Casimir bounds for spins 1 on a triakis tetrahedron

All 8 sites have spin s = 1. H = Σ J Sᵢ·Sⱼ over 18 bonds:
J = 3 on 2–4, 2–6, 2–7, 4–6, 4–7, 6–7
J = 1 on 1–2, 1–4, 1–7, 2–3, 2–8, 3–4, 3–6, 4–5, 5–6, 5–7, 6–8, 7–8
Bound E₀, the lowest of its 6561 energies, by splitting H into solvable pieces.

Bounds are rounded outwards (lower ones down, upper ones up). Gaps, the slack and its shares come from the printed numbers.

If H is a sum of pieces, E₀ is at least the sum of their lowest eigenvalues. S(A) sums the spins on the sites A, so S(A)² = Σ s(s+1) + 2Σ Sᵢ·Sⱼ. Two such spins of sizes a and b, coupled to c (written a ⊗ b → c), have S(A)·S(B) = [c(c+1) − a(a+1) − b(b+1)]/2. Images are under the 24 symmetries generated by (3 8)(4 7), (2 4)(5 8) and (1 3)(6 7).

Minimizing each bond, E₀ ≥ −12×1×(1 + 1) − 6×3×1×(1 + 1) = −60. That would need S₂·S(1,3,4,6,7,8) = −6×2 = −12, below its minimum −7.

A star is a site with some of its neighbours. A linear program shares the couplings among stars:
  0.5 S₂·S(1,3,4,6,7) ≥ −0.5×1×(5 + 1) = −3 [12 images]
Pairs in several pieces get their full J: 2×0.5 = 1 on 1–2; 6×0.5 = 3 on 2–4 (and pairs equivalent by symmetry). So E₀ ≥ −12×3 = −36. No weights do better: ⟨Sᵢ·Sⱼ⟩ = −1 on 1–2, 1–4, 1–7, 2–3, 2–8, 3–4, 3–6, 4–5, 5–6, 5–7, 6–8, 7–8; −4/3 on 2–4, 2–6, 2–7, 4–6, 4–7, 6–7 obeys all such inequalities at this energy. But it makes S(2,4,6,7)² = 8 + 2×(−6×4/3) = −8, below its minimum 0.

Adding triangles and tetrahedra:
  0.5 S(1,2,4,7)² ≥ 0; likewise S(2,3,4,6)², S(2,6,7,8)² and S(4,5,6,7)²
  0.5 S(2,4,6,7)² ≥ 0
Pairs in several pieces get their full J: 3×1 = 3 on 2–4 (and pairs equivalent by symmetry). Subtract the squares' s(s+1) terms, 10×2 = 20. So E₀ ≥ −20. Bicliques such as S(2,4)·S(1,3,6,7) gain nothing.

S(A)², S(B)² and S(A)·S(B) commute, so mixed pieces are solvable too, bonded or not:
  (32/45) S(1,3,5,8)·S(2,4,6,7) + (4/45) S(1,3,5,8)² + (8/9) S(2,4,6,7)² is least at 4 ⊗ 2 → 2: (32/45)×(−10) + (4/45)×20 + (8/9)×6 = 0
  (11/45) S(1,6)·S(2,4,7) − (2/9) S(1,6)² + (11/60) S(2,4,7)² is least at 2 ⊗ 2 → 0: (11/45)×(−6) − (2/9)×6 + (11/60)×6 = −17/10 [4 images]
  −(4/45) S₁·S(3,6) + (1/45) S(3,6)² is least at 1 ⊗ 2 → 3: −(4/45)×2 + (1/45)×6 = −2/45 [12 images]
Pairs in several pieces get their full J: 32/45 + 11/45 + 2/45 = 1 on 1–2; 8/45 − 2×4/45 = 0 on 1–3; 32/45 − 3×4/45 − 4/9 = 0 on 1–6; 16/9 + 2×11/30 + 2×11/45 = 3 on 2–4 (and pairs equivalent by symmetry). Subtract the squares' s(s+1) terms, (73/15)×2 = 146/15. So E₀ ≥ −4×17/10 − 12×2/45 − 146/15 = −256/15.

Any state's mean energy bounds E₀ from above. A collinear state with 2, 3, 5, 7 down frustrates 1–4, 2–3, 2–7, 4–6, 5–7, 6–8 and gives −4×3 − 8×1 + 4×1 + 2×3 = −10. In a coupled state Sᵢ acts as gᵢS(A) (projection theorem), with g = 1 at first. Joining A to B adds the energy K times the product S(A)·S(B), where K = Σ J gᵢgⱼ over the bonds between them:
  Align S(1,4,6,8) to 4: g = 1/4, inner bonds 2×1×1 + 3×1 = 5.
  Align S(2,3,5,7) to 4: g = 1/4, inner bonds 2×1×1 + 3×1 = 5.
  S(1,4,6,8) with S(2,3,5,7), 4 ⊗ 4 → 0: product (0 − 20 − 20)/2 = −20, K = 8×1×(1/4)×(1/4) + 4×3×(1/4)×(1/4) = 1.25, energy −25.
So E₀ ≤ 2×5 − 25 = −15, with S = 0.

method | certified E₀ | relative gap to −15.227
18 bonds | ≥ −60.000 | 294%
+ 244 stars | ≥ −36.000 | 136%
+ 21 triangles and tetrahedra | ≥ −20.000 | 31%
+ 67 bicliques | ≥ −20.000 | 31%
17 pieces as above | ≥ −17.067 | 12%
SDP, ⟨O†O⟩ ≥ 0 for O linear in the spins (4 moments, <0.1 s) | ≥ −20.001 | 31%
SDP, O quadratic (36 moments, <0.1 s) | ≥ −15.390 | 1.1%
collinear | ≤ −10.000 | 34%
coupled | ≤ −15.000 | 1.5%
diagonalization (blocks ≤ 280, 0.1 s) | −15.228 to −15.227 | 0

Uncertified ⟨Sᵢ·Sⱼ⟩, averaged over images, in the ground state (coupled state in brackets): −0.422 (−0.500) on 1–2, −0.565 (−0.500) on 2–4. The last split's slack, −15.227 + 17.067 = 1.84, divides among its pieces by how far their means in that state (from unrounded correlations) exceed their minima:
piece | mean | minimum | share with images
−(4/45) S₁·S(3,6) + (1/45) S(3,6)² | 0.035 | −2/45 | 52%
(11/45) S(1,6)·S(2,4,7) − (2/9) S(1,6)² + (11/60) S(2,4,7)² | −1.56 | −1.7 | 30%
(32/45) S(1,3,5,8)·S(2,4,6,7) + (4/45) S(1,3,5,8)² + (8/9) S(2,4,6,7)² | 0.33 | 0 | 18%

Diagonalization finds S = 0 for the ground state. It puts other total spins, led by 1, above −15.132, so at least 0.095 higher.